Raising a lower bound a few Pauli strings at a time: the π electrons of the molecule CNC=N with its N2–C3 bond stretched to 1.75 Å

The molecule C₂H₆N₂ (SMILES CNC=N, with its heavy atoms numbered from the left), with its N2–C3 bond stretched from 1.36 to 1.75 Å. Bond lengths in Å: C3–N4 1.26. We keep 4 electrons in 3 localized RHF/6-31G* orbitals, and freeze the other 28. Filled in the mean field: 1 = π(C3–N4), 2 = p(N2). Empty: 3 = π*(C3–N4).

Let a_p and b_p remove an up and a down electron from orbital p, and E_pq = a_p†a_q + b_p†b_q. Then H = Σ h_pq E_pq + ½ Σ (pq|rs) (E_pq E_rs − δ_qr E_ps) is defined by these rounded integrals, with h_pq = h_qp and (pq|rs) = (qp|rs) = (rs|pq). Any others are set to zero. That can drop small repulsion integrals, apart from their mean field, which we add to h. With that and the rounding, this H is only a model of the active space. Energies are in millihartree.
h11 = −1420, h22 = −1459, h33 = −1115, h12 = −38, h13 = −30, h23 = 13
(11|11) = 518, (11|22) = 224, (11|33) = 497, (22|22) = 620, (22|33) = 265, (33|33) = 524
(12|12) = 4, (13|13) = 146, (23|23) = 23
(11|12) = −9, (11|13) = −51, (11|23) = 41, (22|12) = 4, (22|13) = 41, (22|23) = −73, (33|13) = 2, (33|23) = 39
(12|13) = 22, (13|23) = −5

Number the spin orbitals so that c_p = a_p and c_(p+3) = b_p. The Jordan–Wigner transformation gives each a qubit, with c_j = Z_1⋯Z_(j−1)(X_j + iY_j)/2, so that its occupation is (1 − Z_j)/2. Then H is the average of this sum and its image under the exchange of up and down, j ↔ j + 3:
−2679 + 515 Z1 + 673.5 Z2 + 175.5 Z3 − 38 Y1Y2 − 38 X1X2 + 26 Y2Y3 + 26 X2X3 + 110 Z1Z2 + 175.5 Z1Z3 + 129.5 Z1Z4 + 112 Z1Z5 + 248.5 Z1Z6 − 20.5 Y1Y3 − 20.5 X1X3 + 121 Z2Z3 + 155 Z2Z5 + 132.5 Z2Z6 + 131 Z3Z6 − 13.5 Y1Z2Y3 − 13.5 X1Z2X3 − 9.5 Z1Y2Y3 − 9.5 Z1X2X3 + 4.5 Y1Y2Z4 + 4.5 X1X2Z4 − 20.5 Z1Y5Y6 − 20.5 Z1X5X6 − 2.5 Y1Y2Z3 − 2 Y1Y2Z5 − 2.5 X1X2Z3 − 2 X1X2Z5 + 36.5 Y2Y3Z5 + 36.5 X2X3Z5 − 19.5 Y2Y3Z6 − 19.5 X2X3Z6 + 25.5 Y1Z2Y3Z4 + 25.5 X1Z2X3Z4 + Y1Y2Y4Y5 + 2 Y1Y2X4X5 − 20.5 Y1Z2Y3Z5 − Y1Z2Y3Z6 + X1X2X4X5 − 20.5 X1Z2X3Z5 − X1Z2X3Z6 + 5.75 Y2Y3Y5Y6 + 11.5 Y2Y3X5X6 + 5.75 X2X3X5X6 + 11 Y1Z2Y3Y4Y5 + 11 X1Z2X3Y4Y5 + 11 Y1Z2Y3X4X5 − 2.5 Y1Z2Y3Y5Y6 − 2.5 Y1Z2Y3X5X6 + 11 X1Z2X3X4X5 − 2.5 X1Z2X3Y5Y6 − 2.5 X1Z2X3X5X6 + 36.5 Y1Z2Y3Y4Z5Y6 + 73 Y1Z2Y3X4Z5X6 + 36.5 X1Z2X3X4Z5X6

E₀ is the lowest energy of this finite-basis H for N↑ = 2 up and N↓ = 2 down electrons. ⟨H⟩ is linear in the moments, the expectation values of Pauli strings. As H is real, we can take the state to be real. Then strings with an odd number of Y's have moment zero, and so do those that change N↑ by an odd number. We also average the state over the exchange, so that images have the same moment. Minimizing ⟨H⟩ over all values of the moments that meet a chosen set of necessary conditions is a semidefinite program, and gives a lower bound (the moment or sum-of-squares hierarchy, or bootstrap).

The conditions that we impose are:
- Box bounds: every moment is within ±1.
- The square O†O has ⟨O†O⟩ ≥ 0 for every real combination O of the operators in a chosen basis, so that their moment matrix ⟨A†B⟩ is positive semidefinite. The basis can hold 1 and any string that is quadratic in the fermions: a single Z, or X or Y on each of two qubits with Z's between them, times i if it has one Y. The matrix has two blocks: mixed, for those that change N↑ by one, and same-spin, for the others. A moment enters the program when it first appears in H or in a condition, so a larger basis can bring new unknowns. So we test a candidate on the known part of its matrix, leaving out the operators whose products with it are new moments.
- Sum rules: ⟨(2N↑ − 4)P⟩ = ⟨(2N↓ − 4)P⟩ = 0 for every operator P that the basis can hold, where 2N↑ = 3 − Z1 − Z2 − Z3 and 2N↓ = 3 − Z4 − Z5 − Z6.

This H is small enough to diagonalize, so we do that first. To make a trial state, we take the main kets of the exact lowest state, and optimize and round their amplitudes. This trial state, which we don't normalize, gives an upper bound. Its kets give the qubits in order, with Z = 1 on 0 and Z = −1 on 1.
ψ = 100|110110⟩ − 19|011011⟩ − 2|011110⟩ − 2|101101⟩ − 2|011101⟩ − 2|110011⟩ − 2|101011⟩
Its energy is U ≈ −3760.641, and its correlation energy, counted from its first ket, is 29. By the gap we mean U minus the lower bound, and by a gain or loss a rise or fall of the lower bound. We also use E₀ to judge our progress and decide when to stop.

We start with these operators in the basis:
Block same-spin: 1, Z1, iY1X2, Y1Y2, iY1Z2X3, Y1Z2Y3, X1X2, iX1Y2, X1Z2X3, iX1Z2Y3, Z2, iY2X3, Y2Y3, X2X3, iX2Y3, Z3
The bound is then −4494.

At each step we look for single operators or small groups that would rule out the current minimizer, and shortlist them, mainly by cheap estimates that use ψ. We try each candidate by solving again, and keep the one that raises the bound most per operator. Those that we show or work through are picked afterwards: the winner, and a sample that favours large gains and violations. Choices are made before rounding, and ties or very near ties are broken arbitrarily. Gains, losses and computed bounds follow from the rounded gaps, so a very small gain or loss shows as zero. Moments, matrix entries, weights and other diagnostics are each rounded from unrounded values, so they can disagree in the last digits, or show as zero when small. Numbers are computed in floating point unless they are called proved. Proved bounds are rounded outwards, and the windows between them come from the printed numbers, as do percentages. By the minimizer we mean the optimal moments, taken near their analytic centre if they aren't unique.

The dual solution is a certificate: it writes ⟨H⟩ as the bound plus nonnegative terms, such as weighted squares. A term's slack is its value in ψ, so the slacks add up to the gap and show where the bound, or ψ, falls short. In a tight certificate, an operator's square can therefore have a large weight only if the operator nearly annihilates ψ. A certificate's split into squares isn't unique, so squares that we quote in different places can come from different splits. In tables, O combines the new operators, and perhaps some already in the basis, so that its square has a negative average at the minimizer.

Step 1. The gap is 733. We try 22 candidates, and show 6.
Terms with most slack, taking at most one from each block: 141(1 + ⟨Z2Z5⟩) has 283.
The off-diagonal moments that lower the minimizer's energy most, relative to ψ, are ⟨Y1Z2Y3X4Z5X6⟩ = −1 (−0.37 in ψ; coefficient 73 in ⟨H⟩, counting every term with this moment), ⟨Y2Y3Z5⟩ = −1 (0.00 in ψ; coefficient 36.5 in ⟨H⟩), ⟨X2X3Z5⟩ = −1 (0.00 in ψ; coefficient 36.5 in ⟨H⟩) and ⟨Y1Z2Y3Z4⟩ = −1 (−0.05 in ψ; coefficient 25.5 in ⟨H⟩).
add | O | ⟨O†O⟩ | in ψ | gain
Z4, Y4Z5Y6, Z5 | Y1Y2 + X1X2 + 0.9 Z4 − 0.9 Z5 + 0.6 Y4Z5Y6 | −9.2 | 0.70 | 652
Z4, X4Z5X6, Z5 | Y1Y2 + X1X2 + 0.9 Z4 − 0.9 Z5 + 0.6 X4Z5X6 | −9.2 | 0.70 | 652
X4X5 | Z1 − Z2 + X4X5 | −3.0 | 1.2 | 30
X4Z5X6 | Z1 − Z2 + X4Z5X6 | −3.0 | 1.1 | 164
Z5 | Z2 + Z5 − 0.6 Z1 + 0.6 | −3.3 | 0.76 | 442
iY2Z3Z4X5, Y2Z3Z4Y5, iX2Z3Z4Y5 | iY2Z3Z4X5 + Y2Z3Z4Y5 + iX2Z3Z4Y5 | −2.9 | 1.0 | 255
We keep Z5. To see why Z5 and Z1 go together, note that Z5|110110⟩ = Z1|110110⟩. So this ket of ψ is annihilated by Z5 − Z1. Its square averages to 0.14 in ψ, against 1.0 for Z5 alone. The new certificate has Z5 in the square of Z1 + 0.82 Z3 − 0.55 Z5 − 0.32 Y2Y3 + …, with weight 157.

Step 2. The gap is 290.5. We try 22 candidates, and show 9.
Terms with most slack: 73(1 + ⟨Y1Z2Y3X4Z5X6⟩) has 46; 26(1 − ⟨Y1Z2Y3Z6⟩) has 25.
(a) The minimizer has ⟨Y1Y2Z4⟩ = −1.00 (0.01 in ψ; coefficient 4.5 in ⟨H⟩), ⟨X1X2Z4⟩ = −1.00 (0.01 in ψ; coefficient 4.5 in ⟨H⟩) and ⟨Z1Z2⟩ = 0.99. For O = Y1Y2 + X1X2 + Z4,
⟨O†O⟩ = 3 − 2⟨Z1Z2⟩ + 2⟨Y1Y2Z4⟩ + 2⟨X1X2Z4⟩ = 3.00 − 1.98 − 2.00 − 2.00 = −2.98, against 1.2 in ψ.
Adding Z4 would constrain ⟨Z1Y5Y6⟩ and ⟨Z1X5X6⟩, whose box-bound terms have slack 1 + 1 = 2. It gains 92.1.
(b) The minimizer has ⟨Y1Z2Y3Y4Y5⟩ = −1 (0.00 in ψ; coefficient 11 in ⟨H⟩) and ⟨Y1Z2Y3X4X5⟩ = −1 (0.00 in ψ; coefficient 11 in ⟨H⟩). For O = Y1Y2 + X1X2 + Y4Z5Y6,
⟨O†O⟩ = 3 − 2⟨Z1Z2⟩ + 2⟨Y1Z2Y3Y4Y5⟩ + 2⟨Y1Z2Y3X4X5⟩ = 3.00 − 1.98 − 2.00 − 2.00 = −2.98, against 1.1 in ψ.
Adding Y4Z5Y6 would constrain ⟨Y1Z2Y3X4Z5X6⟩, ⟨Y1Z2Y3Z6⟩, ⟨Y1Z2Y3Y4Z5Y6⟩, ⟨Y1Z2Y3Y4Y5⟩ and 3 more, whose box-bound terms have slack 46 + 25 + 23 + 11 + 16 = 121. It gains 149.2.
Gains from other candidates: Z4, Y4Z5Y6 and X4Z5X6 → 259.2; Y4Y5 → 28.8; Y4Z5Y6, X4Z5X6 and Z6 → 259.2; X4X5 → 28.8; X4Z5X6 → 149.2; Z6 → 92.1; iY3Z4Z5X6, Y3Z4Z5Y6 and X3Z4Z5X6 → 23.4.
We keep Y4Z5Y6.

Step 3. The gap is 141.3. We try 22 candidates, and show 11.
(a) The minimizer has ⟨Y2Y3Z6⟩ = −1.00 (0.00 in ψ; coefficient −19.5 in ⟨H⟩), ⟨X1Z2X3Y5Y6⟩ = 1 (0.04 in ψ; coefficient −2.5 in ⟨H⟩) and ⟨Y2Y3X5X6⟩ = −1 (−0.04 in ψ; coefficient 11.5 in ⟨H⟩). For O = Y5Y6 − 0.6 X1Z2X3 + 0.6 X2X3 + 0.6 Z3,
⟨O†O⟩ = 2.08 − 1.2⟨X1Z2X3Y5Y6⟩ + 1.2⟨Y2Y3X5X6⟩ + 1.2⟨Y2Y3Z6⟩ = 2.08 − 1.20 − 1.20 − 1.20 = −1.52, against 2.0 in ψ.
Adding Y5Y6 would bring in the new moments ⟨Y1Y2Y5Y6⟩ and ⟨X1X2Y5Y6⟩, and constrain ⟨Y2Y3X5X6⟩, ⟨Y2Y3Y5Y6⟩, ⟨X1Z2X3Y5Y6⟩ and ⟨Z1Y5Y6⟩, whose box-bound terms have slack 11 + 6 + 2 + 1 = 20. It gains 19.2.
(b) The minimizer has ⟨X1Z2X3Y4Y5⟩ = −1 (0.00 in ψ; coefficient 11 in ⟨H⟩), ⟨X1Z2X3X4X5⟩ = −1 (0.00 in ψ; coefficient 11 in ⟨H⟩) and ⟨Z1Z2⟩ = 0.95. For O = Y1Y2 + X1X2 + X4Z5X6,
⟨O†O⟩ = 3 − 2⟨Z1Z2⟩ + 2⟨X1Z2X3Y4Y5⟩ + 2⟨X1Z2X3X4X5⟩ = 3.00 − 1.90 − 2.00 − 2.00 = −2.90, against 1.1 in ψ.
Adding X4Z5X6 would constrain ⟨X1Z2X3Z6⟩, ⟨X1Z2X3X4Z5X6⟩, ⟨X1Z2X3Y4Y5⟩, ⟨X1Z2X3X4X5⟩ and 2 more, whose box-bound terms have slack 25 + 23 + 11 + 11 + 5 = 75. It gains 75.0.
Gains from other candidates: Z4 → 60.6; Y4Y5 → 18.0; Y4Y5 and X4X5 → 35.1; Y4Y5, X4X5 and X4Z5X6 → 88.6; Z6 → 60.6; iY1Z2Z3X4, Y1Z2Z3Y4 and iX1Z2Z3Y4 → 21.4; iY1Z2Z3X4, X1Z2Z3X4 and iX1Z2Z3Y4 → 21.4; iY3Z4Z5X6, Y3Z4Z5Y6 and X3Z4Z5X6 → 21.3; iY3Z4Z5X6, Y3Z4Z5Y6 and iX3Z4Z5Y6 → 21.3.
We keep X4Z5X6.

Step 4. The gap is 66.3. We try 22 candidates, and show 8.
Terms with most slack: 7.7(1 + ⟨Z3Z6⟩) has 15; 12(1 + ⟨Y2Y3X5X6⟩) has 11.
(a) The minimizer has ⟨Y1Y2Z4⟩ = −1 (0.01 in ψ; coefficient 4.5 in ⟨H⟩), ⟨X1X2Z4⟩ = −1 (0.01 in ψ; coefficient 4.5 in ⟨H⟩) and ⟨Z1Z2⟩ = 0.91. For O = Y1Y2 + X1X2 + Z4,
⟨O†O⟩ = 3 − 2⟨Z1Z2⟩ + 2⟨Y1Y2Z4⟩ + 2⟨X1X2Z4⟩ = 3.00 − 1.82 − 2.00 − 2.00 = −2.82, against 1.2 in ψ.
Adding Z4 would constrain ⟨Z1Z4⟩, ⟨Y1Y2Z4⟩, ⟨X1X2Z4⟩, ⟨Z1Y5Y6⟩ and ⟨Z1X5X6⟩, whose box-bound terms have slack 9 + 5 + 5 + 1 + 1 = 21. It gains 35.0.
(b) The minimizer has ⟨Z3Z6⟩ = −1 (1.00 in ψ) and ⟨Z3⟩ = 0.91. For O = iY3Z4Z5X6 + X3Z4Z5X6 + iX3Z4Z5Y6,
⟨O†O⟩ = 3 − 4⟨Z3⟩ + 2⟨Z3Z6⟩ = 3.00 − 3.64 − 2.00 = −2.64, against 1.3 in ψ.
Adding iY3Z4Z5X6, X3Z4Z5X6 and iX3Z4Z5Y6 would constrain ⟨Z3Z6⟩, whose box-bound term has slack 15. They gain 19.5.
Gains from other candidates: Y4Y5 → 7.6; Y4Y5 and X4X5 → 13.6; iY4Z5X6 → 3.7; Y5Y6 → 16.8; Z6 → 35.0; iY1Z2Z3X4, iX1Z2Z3Y4 and iX2Z3Y4 → 3.5.
We keep Z4. Note that Z4|110110⟩ = −|110110⟩. So this ket of ψ is annihilated by Z4 + 1. Its square averages to 0.14 in ψ, against 1.0 for Z4 alone. The new certificate has Z4 in the square of Y1Z2Y3 + X1Z2X3 + 0.62 Z4 + 1.06 + …, with weight 17.

Step 5. The gap is 31.3. We try 22 candidates, and show 8.
Terms with most slack: 12(1 + ⟨Y2Y3X5X6⟩) has 11; 5.8(1 + ⟨Y2Y3Y5Y6⟩) has 6.
(a) The minimizer has ⟨Y2Y3X5X6⟩ = −1 (−0.04 in ψ; coefficient 11.5 in ⟨H⟩) and ⟨Z2⟩ = −0.98. For O = X2X3 − 0.7 iY2X3 + 0.7 Y5Y6,
⟨O†O⟩ = 1.98 + 1.4⟨Z2⟩ + 1.4⟨Y2Y3X5X6⟩ = 1.98 − 1.37 − 1.40 = −0.79, against 0.53 in ψ.
Adding Y5Y6 would bring in the new moments ⟨Y1Y2Y5Y6⟩ and ⟨X1X2Y5Y6⟩, and constrain ⟨Y2Y3X5X6⟩ and ⟨Y2Y3Y5Y6⟩, whose box-bound terms have slack 11.1 + 5.5 = 16.6. It gains 15.9.
(b) The minimizer has ⟨X2X3X5X6⟩ = −1 (−0.04 in ψ; coefficient 5.75 in ⟨H⟩). For O = X2X3 − 0.7 iY2X3 + 0.7 X5X6,
⟨O†O⟩ = 1.98 + 1.4⟨Z2⟩ + 1.4⟨X2X3X5X6⟩ = 1.98 − 1.37 − 1.40 = −0.79, against 0.53 in ψ.
Adding X5X6 would bring in the new moments ⟨Y1Y2X5X6⟩ and ⟨X1X2X5X6⟩, and constrain ⟨Y2Y3X5X6⟩ and ⟨X2X3X5X6⟩, whose box-bound terms have slack 11.1 + 5.5 = 16.6. It gains 15.9.
Gains from other candidates: Y4Y5 and X4X5 → 4.1; X4X5 → 2.9; Y2Z3Z4Y5, iX2Z3Z4Y5 and X3Z4Z5X6 → 8.6; Y2Z3Z4Y5, iY3Z4Z5X6 and X3Z4Z5X6 → 6.0; iY2Z3Z4Z5X6, X2Z3Z4Z5X6 and iX3Z4Y5 → 8.6; Y2Z3Z4Z5Y6, X3Z4X5 and iX3Z4Y5 → 4.5.
We keep Y5Y6.

Step 6. The gap is 15.38. We try 22 candidates, and show 6.
Off the diagonal, the energy is lowered most by ⟨X2X3X5X6⟩ = −1 (−0.04 in ψ; coefficient 5.75 in ⟨H⟩), ⟨Y1Z2Y3X4Z5X6⟩ = −0.40 (−0.37 in ψ; coefficient 73 in ⟨H⟩) and ⟨Y1Y2X4X5⟩ = −1 (0.01 in ψ; coefficient 2 in ⟨H⟩).
add | O | ⟨O†O⟩ | in ψ | gain
Y4Y5 | Y1Y2 + X1X2 + Y4Y5 | −2.8 | 1.2 | 3.13
Y4Y5, X4X5 | Y1Y2 + X1X2 + Y4Y5 + X4X5 | −7.5 | 0.36 | 4.55
X5X6 | X2X3 − 0.7 iY2X3 + 0.7 X5X6 | −0.79 | 0.53 | 4.60
X1Z2Z3Z4X5, iX1Z2Z3Z4Y5, iY2Z3X4 | iX1Z2Z3Z4Y5 − 0.7 X1Z2Z3Z4X5 + 0.7 iY2Z3X4 | −0.79 | 0.59 | 1.54
Y2Z3Z4Y5, iX2Z3Z4Y5, iY3Z4Z5X6 | iX2Z3Z4Y5 + 0.7 Y2Z3Z4Y5 + 0.7 iY3Z4Z5X6 | −0.79 | 0.53 | 4.38
iY2Z3Z4Z5X6, X2Z3Z4Z5X6, Y3Z4Y5 | X2Z3Z4Z5X6 − 0.7 iY2Z3Z4Z5X6 − 0.7 Y3Z4Y5 | −0.79 | 0.53 | 4.38
We keep X5X6.

Step 7. The gap is 10.78. We try 23 candidates, and show 7.
Terms with most slack: the square of Z1 + 0.86 Y1Z2Y3 + 0.86 X1Z2X3 − 0.79 iY1Z2X3 + … with weight 22 has 3.3; 2.0(1 + ⟨Y1Y2X4X5⟩) has 2.0.
Off the diagonal, the energy is lowered most by ⟨Y1Z2Y3X4Z5X6⟩ = −0.396 (−0.365 in ψ; coefficient 73 in ⟨H⟩), ⟨Y2Y3X5X6⟩ = −0.23 (−0.04 in ψ; coefficient 11.5 in ⟨H⟩), ⟨Y1Y2X4X5⟩ = −1 (0.01 in ψ; coefficient 2 in ⟨H⟩) and ⟨Y2Y3Z5⟩ = −0.035 (−0.001 in ψ; coefficient 36.5 in ⟨H⟩).
add | O | ⟨O†O⟩ | in ψ | gain
Y4Y5 | Y1Y2 + X1X2 + Y4Y5 | −2.8 | 1.2 | 3.18
Y4Y5, X4X5 | Y1Y2 + X1X2 + Y4Y5 + X4X5 | −7.5 | 0.36 | 4.64
X4X5 | Y1Y2 + X1X2 + X4X5 | −2.8 | 1.2 | 3.18
iY1Z2Z3Z4X5, Y2Z3Y4, iX2Z3Y4 | iX2Z3Y4 + 0.7 iY1Z2Z3Z4X5 + 0.7 Y2Z3Y4 | −0.78 | 0.59 | 1.48
iY1Z2Z3Z4X5, X2Z3X4, iX2Z3Y4 | iX2Z3Y4 + 0.7 iY1Z2Z3Z4X5 − 0.7 X2Z3X4 | −0.70 | 0.69 | 1.17
X1Z2Z3Z4X5, iX1Z2Z3Z4Y5, iY2Z3X4 | iX1Z2Z3Z4Y5 − 0.7 X1Z2Z3Z4X5 + 0.7 iY2Z3X4 | −0.78 | 0.59 | 1.48
iX1Z2Z3Z4Y5, iY2Z3X4, X2Z3X4 | iY2Z3X4 + 0.7 iX1Z2Z3Z4Y5 − 0.7 X2Z3X4 | −0.78 | 0.59 | 1.48
We keep Y4Y5.

Step 8. The gap is 7.60. We try 22 candidates, and show 7.
(a) The minimizer has ⟨X1X2X4X5⟩ = −1 (0.01 in ψ; coefficient 1 in ⟨H⟩) and ⟨Z2⟩ = −0.97. For O = X1Z2Z3Z4X5 − 0.7 iX1Z2Z3Z4Y5 − 0.7 Y2Z3Y4,
⟨O†O⟩ = 1.98 + 1.4⟨Z2⟩ + 1.4⟨X1X2X4X5⟩ = 1.98 − 1.36 − 1.40 = −0.78, against 0.59 in ψ.
Adding X1Z2Z3Z4X5, iX1Z2Z3Z4Y5 and Y2Z3Y4 gains 0.77.
(b) The minimizer has ⟨Z1Z2⟩ = 0.88, ⟨Y1Y2Y4Y5⟩ = −0.17 and ⟨Y1Y2X4X5⟩ = −0.17. For O = X1X2 + X4X5 + 0.7 Y1Y2 + 0.7 Y4Y5,
⟨O†O⟩ = 2.98 + 2⟨X1X2X4X5⟩ − 2.8⟨Z1Z2⟩ + 2.8⟨Y1Y2X4X5⟩ + 0.98⟨Y1Y2Y4Y5⟩ = 2.98 − 2.00 − 2.46 − 0.48 − 0.17 = −2.13, against 0.43 in ψ.
Adding X4X5 gains 1.46.
Gains from other candidates: iX4Y5 → 0.04; X1Z2Z3X4, iX1Z2Z3Y4 and iY2Z3Z4X5 → 0.59; iX1Z2Z3Y4, iY2Z3Z4X5 and Y2Z3Z4Y5 → 0.77; iX1Z2Z3Y4, iY2Z3Z4X5 and X2Z3Z4X5 → 0.77; X1Z2Z3Z4X5, iY2Z3X4 and Y2Z3Y4 → 0.59.
We keep X4X5.

Step 9. The gap is 6.14.
Terms with most slack: the square of Y1Z2Y3 + X1Z2X3 − 0.91 iY1Z2X3 + 0.91 iX1Z2Y3 + … with weight 16 has 3.2.
Off the diagonal, the energy is lowered most by ⟨Y1Z2Y3X4Z5X6⟩ = −0.41 (−0.37 in ψ; coefficient 73 in ⟨H⟩), ⟨Y2Y3X5X6⟩ = −0.21 (−0.04 in ψ; coefficient 11.5 in ⟨H⟩), ⟨Y1Z2Y3Y4Z5Y6⟩ = −0.41 (−0.37 in ψ; coefficient 36.5 in ⟨H⟩) and ⟨X1Z2X3X4Z5X6⟩ = −0.41 (−0.37 in ψ; coefficient 36.5 in ⟨H⟩).
We find no single operator or small group that rules out the minimizer.
A larger group can help where its members can't. So when progress is slow, we may also add many of a block's operators at once, and repeatedly drop those that the certificate needs least. Of the groups along the way that are small enough for one step (never over 14) and keep over 15% of the gain that the pruning starts with, we take the one that gains most per operator. Blocks that lack fewer than four operators are left out. A dash means that the operators added gain too little to be worth pruning, or that pruning left no such group.
block | missing operators | gain from all | group left by pruning | its gain | per operator
same-spin | 7 | 0.00 | – | – | –
mixed | 36 | 6.06 | iY2Z3Z4X5, Y2Z3Z4Y5, iX2Z3Z4Y5, X3Z4Z5X6 | 1.71 | 0.43
We keep iY2Z3Z4X5, Y2Z3Z4Y5, iX2Z3Z4Y5 and X3Z4Z5X6.

Step 10. The gap is 4.43. We try 22 candidates, and show 5.
Terms with most slack: the square of Y1Z2Y3 + X1Z2X3 − 0.91 iY1Z2X3 + 0.91 iX1Z2Y3 + … with weight 16 has 3.2.
The minimizer has ⟨Z3Z6⟩ = 0.61 (1.00 in ψ), ⟨Z3⟩ = 0.90 and ⟨Y1Z2Y3Y4Z5Y6⟩ = −0.41. For O = iX3Z4Z5Y6 − 0.5 Y3Z4Z5Y6 + 0.5 X3Z4Z5X6 + 0.4 iY1Z2Z3X4,
⟨O†O⟩ = 1.66 − 2⟨Z3⟩ + 0.8⟨Y1Z2Y3Y4Z5Y6⟩ + 0.5⟨Z3Z6⟩ = 1.660 − 1.800 − 0.328 + 0.305 = −0.163, against 0.012 in ψ.
Adding iY1Z2Z3X4, Y3Z4Z5Y6 and iX3Z4Z5Y6 would bring in the new moments ⟨Y1X2Y4X5⟩, ⟨X2Y3Y5X6⟩ and ⟨X2Y3X5Y6⟩. They gain 2.62, though none of them helps alone.
Gains from other candidates: Y1Z2Z3Y4, iY3Z4Z5X6 and iX3Z4Z5Y6 → 2.60; iX1Z2Z3Y4, iY3Z4Z5X6 and Y3Z4Z5Y6 → 2.62; X2Z3Z4X5 → 0.40; iY3Z4Z5X6, Y3Z4Z5Y6 and iX3Z4Z5Y6 → 1.32.
We keep iY1Z2Z3X4, Y3Z4Z5Y6 and iX3Z4Z5Y6.

Step 11. The gap is 1.808. We try 31 candidates, and show 7.
The minimizer has ⟨Z2Z5⟩ = 0.934 (1.00 in ψ) and ⟨Z2⟩ = −0.980. For O = iY2Z3Z4X5 + Y2Z3Z4Y5 − X2Z3Z4X5 + iX2Z3Z4Y5,
⟨O†O⟩ = 4 + 8⟨Z2⟩ + 4⟨Z2Z5⟩ = 4.000 − 7.840 + 3.736 = −0.104, against 0.006 in ψ.
Adding X2Z3Z4X5 gains 1.119.
Gains from other candidates: iY5X6 → 0.156; Y1Z2Z3Y4 and iX1Z2Z3Y4 → 0.617; iY1Z2Z3Z4X5 → 0.064; X1Z2Z3X4 → 0.029; iY2Z3Z4Z5X6 and iX2Z3Z4Z5Y6 → 0.152; X3Z4X5 and iX3Z4Y5 → 0.692.
We keep X2Z3Z4X5. Note that X2Z3Z4X5|110110⟩ = iY2Z3Z4X5|110110⟩. So this ket of ψ is annihilated by X2Z3Z4X5 − iY2Z3Z4X5. Its square averages to 0.003 in ψ, against 1.0 for X2Z3Z4X5 alone. The new certificate has X2Z3Z4X5 in the square of X2Z3Z4X5 − 0.97 iY2Z3Z4X5 − 0.88 iX2Z3Z4Y5 − 0.07 Y3Z4Z5Y6 + …, with weight 43, and its cross terms with X2Z3Z4X5 supply 6.1 of the coefficient 11.5 of ⟨Y2Y3X5X6⟩ in ⟨H⟩.

With 16 operators added, the bound is −3761.330 and the gap is 0.689. We stop here to keep the program small.

Gains from completing one block: same-spin → 0.096; mixed → 0.607.
Putting every allowed operator into the basis would leave a gap of 0.082.

A cheaper search takes the candidate with the highest score per operator at each step, without trying the others. Let −v be the lowest eigenvalue that the candidate's block would have at the minimizer, and s the average in ψ of that eigenvector's square. From the same start, each score picks up to 15 operators, and stops sooner if it finds no candidate that fits. These are its picks, and the gap after each:
By the violation v: Z5 → 290.5; Z6 → 198.4; Y4Z5Y6 → 80.7; X4Z5X6 → 31.3; Y4Y5 and X4X5 → 27.15; Y5Y6 → 10.83; X5X6 → 6.14.
By the relative violation v/(v + s): Z4 → 671; Z6 → 198.4; Y4Z5Y6 → 80.7; X4Z5X6 → 31.3; Y4Y5 → 28.43; X4X5 → 27.15; Y5Y6 → 10.83; X5X6 → 6.14.
By their product v²/(v + s): Z5 → 290.5; Z4 → 198.4; Y4Z5Y6 → 80.7; X4Z5X6 → 31.3; Y4Y5 and X4X5 → 27.15; Y5Y6 → 10.83; X5X6 → 6.14.
The search above, which also added many operators at once and pruned them, left 1.808 after 15 operators.

The sum-of-squares certificate for the conditions that we chose, rounded to rational numbers and verified in exact arithmetic, proves E₀ ≥ −3761.331. These are some of its main squares:
weight | operator | slack
154 | Y1Z2Y3 + 0.96 iX1Z2Y3 + 0.57 Z3 + 0.47 Z1 + … | 0.27
77 | Y2Y3 + iX2Y3 + 0.67 Z5 + 0.59 + … | 0.19
44 | iX3Z4Z5Y6 − 0.47 Y3Z4Z5Y6 + 0.47 X3Z4Z5X6 + 0.37 iY1Z2Z3X4 + … | 0.21
44 | iY2Z3Z4X5 + 0.96 Y2Z3Z4Y5 − 0.96 X2Z3Z4X5 + 0.91 iX2Z3Z4Y5 + … | 0.001
3.3 | Y2Z3Z4Y5 + X2Z3Z4X5 − 0.46 Y3Z4Z5Y6 − 0.46 X3Z4Z5X6 | 0.01
1.0 | X1X2 − 0.97 iX1Y2 − 0.77 Z5 − 0.91 + … | 0.01
Note that Y1Z2Y3|110110⟩ = −iX1Z2Y3|110110⟩. So this ket of ψ is annihilated by Y1Z2Y3 + iX1Z2Y3. Its square averages to 0.14 in ψ, against 1.0 for Y1Z2Y3 alone.

With the trial state, we have proved −3761.331 ≤ E₀ ≤ −3760.640, a window of 0.691, or 2.4% of ψ's correlation energy. Our earlier diagonalization gave E₀ ≈ −3760.723, so the lower bound is off by 0.608 and the upper by 0.083.